A sum of squares for the XY model in a field on an infinite chain with second-neighbour bonds

Each site has a spin ½ with Pauli matrices X, Y, Z, and a string is a product of these. H is the sum of h over all shifts of the site numbers. Enclose the ground-state energy per site, e₀, for
  h = X₁X₂ + 3X₁X₃ + Y₁Y₂ + Y₁Y₃ − 3Z₁

Bounds are rounded outwards (lower ones down, upper ones up). Percentages come from the rounded numbers as printed.

Giving each term its own lowest eigenvalue, e₀ ≥ −9. The aim is to write the energy as a constant plus squares A†A, whose means cannot be negative. H is unchanged by shifts. Average the ground state over them, and write ≃ between operators that then have equal means. In A†A, two strings with real coefficients leave a cross term only if they commute, and a relative factor i reverses that. Take
  A₁ = 21 + 2X₁X₂ + 16X₁X₃ + 4Y₁Y₃ − 6Z₁ + X₂X₃ + 6Y₂Y₃ − 8Z₃ − iY₁X₂ + 5iY₁X₃ − iX₂Y₃ + 2iZ₁Y₂X₃ − 4iX₁Y₂Z₃
    A₁†A₁ = 901 + 128X₁X₂ + 664X₁X₃ + 234Y₁Y₃ − 408Z₁ + 112X₂X₃ + 124Y₂Y₃ − 294Z₃ + 4Z₂Z₃ − 8Z₁Z₃ + 112Y₁Y₂ + 12Y₁Y₂Z₃ − 4Z₁Z₂ − 12Y₁Z₂Y₃ − 12Z₂ − 4X₁Z₂X₃ + 4Z₁Z₂Z₃ ≃ 901 + 240X₁X₂ + 664X₁X₃ + 234Y₁Y₃ − 714Z₁ + 236Y₁Y₂ − 8Z₁Z₃ + 12Y₁Y₂Z₃ − 12Y₁Z₂Y₃ − 4X₁Z₂X₃ + 4Z₁Z₂Z₃
Let W = A₁†A₁, and compare it with the energy term by term:
operator | coefficient in W | in 240h
X₁X₂ | 240 | 240
X₁X₃ | 664 | 720
Y₁Y₂ | 236 | 240
Y₁Y₃ | 234 | 240
Z₁ | −714 | −720
Z₁Z₃ | −8 | 0
Y₁Y₂Z₃ | 12 | 0
Y₁Z₂Y₃ | −12 | 0
X₁Z₂X₃ | −4 | 0
Z₁Z₂Z₃ | 4 | 0
1 | 901 | 0
So 240h ≃ W − 901 + 56X₁X₃ + 4Y₁Y₂ + 6Y₁Y₃ − 6Z₁ + 8Z₁Z₃ − 12Y₁Y₂Z₃ + 12Y₁Z₂Y₃ + 4X₁Z₂X₃ − 4Z₁Z₂Z₃. As ⟨W⟩ ≥ 0 and no string's mean exceeds 1 in size, e₀ ≥ (−901 − 56 − 4 − 6 − 6 − 8 − 12 − 12 − 4 − 4)/240 = −1013/240 ≥ −4.2209.

For an upper bound, start from the uniform mixture with Z₂ = 1, X₁X₃ = −1, repeated every two sites. With c = cos θ and s = sin θ, U = exp(iθG/2) has U†PU = cP + i·sPG if P anticommutes with G. Apply U, with all its repeats, in turn for
  G = Y₂X₃, c₁ = 3/5, s₁ = 4/5
  G = X₂Y₃, c₂ = 12/13, s₂ = −5/13
Only products of the fixed strings have nonzero means in the starting state, so ⟨X₁X₂⟩ = s₁c₂ = 48/65, ⟨X₁X₃⟩ = −c₂² = −144/169, ⟨Y₁Y₂⟩ = ⟨Y₁Y₃⟩ = ⟨Y₂Y₄⟩ = 0, ⟨Z₁⟩ = −s₁s₂ = 4/13, ⟨X₂X₃⟩ = −s₁c₂ = −48/65, ⟨X₂X₄⟩ = −s₁² = −16/25, ⟨Y₂Y₃⟩ = c₁s₂ = −3/13, ⟨Z₂⟩ = c₁c₂ = 36/65. The terms of h and of its shift by 1 give e₀ ≤ [48/65 + 3·(−144/169) − 3·(4/13) − 48/65 + 3·(−16/25) − 3/13 − 3·(36/65)]/2 ≤ −3.6457.

Hence −4.2209 ≤ e₀ ≤ −3.6457, a gap of 16% of the trial energy's depth below the spectrum's mean (at 0). A ring of 12 sites gives −3.782 (uncertified).